One electron on the bare nuclei of C₂H₅NO (SMILES OC1CN1)

The 9 nuclei of C₂H₅NO are fixed by this idealized Z-matrix, in bohr and degrees:
O1
C2 O1 2.7
C3 C2 2.85 O1 116
N4 C3 2.75 C2 59 O1 −100
H5 O1 1.85 C2 108 C3 70
H6 C2 2.05 O1 119 H5 −140
H7 C3 2.05 C2 118 N4 105
H8 C3 2.05 C2 119 N4 −105
H9 N4 1.95 C2 110 C3 105
One nonrelativistic electron in ℝ³ has H = −½Δ − Σ Zᵢ/rᵢ in atomic units. We enclose the deepest levels of this ion, C₂H₅NO³¹⁺.

Bounds are rounded outwards (lower ones down, upper ones up). Percentages come from the printed numbers.

Near a nucleus Z, the other 8 attract by Φ + U₁ + U₂ + …, where the multipole Uₗ has the angular mean square (Mₗrˡ)²/(2l+1), so M₁ is the field. Its 1s level should be near e = −Z²/2 − Φ. Distances are shown rounded, but all sums use them unrounded.
O1: Φ = 6/2.7 + 6/4.71 + 7/4.50 + 1/1.85 + 1/4.11 + 1/5.04 + 1/6.50 + 1/6.06 ≈ 6.352, so e ≈ −38.352. The fields, 0.82 from C2, 0.35 from N4, 0.29 from H5, 0.27 from C3 and 4 more, combine to M₁ = 1.47; M₂ = 0.364 and M₃ = 0.170.
C2: Φ = 8/2.7 + 6/2.85 + 7/2.76 + 1/3.71 + 1/2.05 + 1/4.22 + 1/4.24 + 1/3.89 ≈ 9.093, so e ≈ −27.093. The fields, 1.1 from O1, 0.92 from N4, 0.74 from C3, 0.24 from H6 and 4 more, combine to M₁ = 1.25; M₂ = 0.435 and M₃ = 0.294.
C3: Φ = 8/4.71 + 6/2.85 + 7/2.75 + 1/5.20 + 1/4.22 + 2×1/2.05 + 1/3.92 ≈ 8.010, so e ≈ −26.010. The fields, 0.93 from N4, 0.74 from C2, 0.36 from O1, 0.24 from H7 and 4 more, combine to M₁ = 1.58; M₂ = 0.393 and M₃ = 0.208.
N4: Φ = 8/4.50 + 6/2.76 + 6/2.75 + 1/4.35 + 1/4.18 + 2×1/4.09 + 1/1.95 ≈ 7.604, so e ≈ −32.104. The fields, 0.79 from C3, 0.79 from C2, 0.39 from O1, 0.26 from H9 and 4 more, combine to M₁ = 1.64; M₂ = 0.359 and M₃ = 0.170.

Cutting space into disjoint balls and their exterior, with Neumann conditions, lowers every level. For a nucleus alone in a ball of radius d, the slopes of hydrogen's regular s and p solutions at Zd give floors, in units of Z²: O (d = 1.1) has its first two levels above −0.501×64 and −0.151×64; N (d = 0.8) has its first two levels above −0.503×49 and −0.181×49; C (d = 0.9) has its first two levels above −0.504×36 and −0.183×36; H (d = 0.6) has no level under −2.557. In C2's ball the others attract by at most Σ Z/(distance − 0.9) ≈ 8/1.8 + 6/1.95 + 7/1.86 + 1/2.81 + 1/1.15 + 1/3.32 + 1/3.34 + 1/2.99, which rounds up to 13.5. The exterior's potential is harmonic, so it is lowest on some ball's surface. For each ball, here are that attraction, the floors under its first two levels, and the floor under the potential on its surface.
ball | others | first | second | surface
O1 | 9.8 | −41.9 | −19.5 | −17.1
C2 | 13.5 | −31.7 | −20.1 | −20.2
C3 | 11.6 | −29.8 | −18.2 | −18.3
N4 | 10.4 | −35.1 | −19.3 | −19.2
H5 (the worst H) | 12.3 | −14.9 | – | −14.0
So at most 4 levels lie under ρ = −20.2, set by C2's surface, and the ground energy is at least −41.9, against −512 for the united atom.

With that count, Temple's lower bound lies about σ²/(−20.2 − e) under the energy of a trial function with variance σ². A plain 1s has σ² ≈ M₁²/Z² + 9M₂²/2Z⁴ + 45M₃²/Z⁶. The factor 1 + Σ Uₗ(1/(lZ²) + r/((l+1)Z)), over l ≤ L, cancels those multipoles and gains about 9M₁²/4Z⁴ + 15M₂²/2Z⁶ + 525M₃²/8Z⁸.
O1: σ² ≈ 1.47²/64 + 0.364²/910 + 0.170²/5825 ≈ 0.034, and with every remainder bounded it is at most 0.035, costing 0.035/18.2 = 0.0019. Polarizing gains 0.0012 + 3.8×10⁻⁶ + 1.1×10⁻⁷, and leaves σ² ≤ 0.00021, 1.8×10⁻⁵, 1.2×10⁻⁵ for L = 1, 2, 3.
C2: σ² ≈ 1.25²/36 + 0.435²/288 + 0.294²/1037 ≈ 0.044, and with every remainder bounded it is at most 0.045, costing 0.045/6.89 = 0.0065. Polarizing gains 0.0027 + 3.0×10⁻⁵ + 3.4×10⁻⁶, and leaves σ² ≤ 0.00088, 0.00018, 7.4×10⁻⁵ for L = 1, 2, 3.
C3: σ² ≈ 1.58²/36 + 0.393²/288 + 0.208²/1037 ≈ 0.070, and with every remainder bounded it is at most 0.070, costing 0.070/5.81 = 0.012. Polarizing gains 0.0043 + 2.5×10⁻⁵ + 1.7×10⁻⁶, and leaves σ² ≤ 0.0012, 0.00024, 0.00018 for L = 1, 2, 3.
N4: σ² ≈ 1.64²/49 + 0.359²/534 + 0.170²/2614 ≈ 0.055, and with every remainder bounded it is at most 0.056, costing 0.056/11.9 = 0.0047. Polarizing gains 0.0025 + 8.2×10⁻⁶ + 3.3×10⁻⁷, and leaves σ² ≤ 0.00044, 6.7×10⁻⁵, 5.3×10⁻⁵ for L = 1, 2, 3.

Lehmann's method treats the 4 functions together: if (H−λ)(H−ρ) is negative on the span of m of them, m levels lie between λ and ρ. Terms between sites are bounded by Cauchy–Schwarz. This and Ritz's upper bounds take 0.4 s of interval arithmetic. The table has each level's enclosure without polarization, its widths before rounding as L grows, and the best enclosure.
level | near | L=0 | widths at L=1, 2, 3 | best | width/Φ
1 | O1 | [−38.3544, −38.3524] | 1×10⁻⁵, 9×10⁻⁷, 6×10⁻⁷ | [−38.3536750, −38.3536743] | 1×10⁻⁵%
2 | N4 | [−32.1087, −32.1040] | 4×10⁻⁵, 5×10⁻⁶, 4×10⁻⁶ | [−32.106565, −32.106560] | 7×10⁻⁵%
3 | C2 | [−27.0990, −27.0925] | 0.0001, 3×10⁻⁵, 1×10⁻⁵ | [−27.09530, −27.09528] | 0.0002%
4 | C3 | [−26.023, −26.010] | 0.0002, 4×10⁻⁵, 3×10⁻⁵ | [−26.01464, −26.01460] | 0.0005%

The C levels spread over at least 1.08, from C2 up to C3. To more digits C3's e is in [−26.0102416, −26.0102415], so level 4 lies between 0.00435 and 0.00440 below it. The balls' −41.9 was 9.2% too low.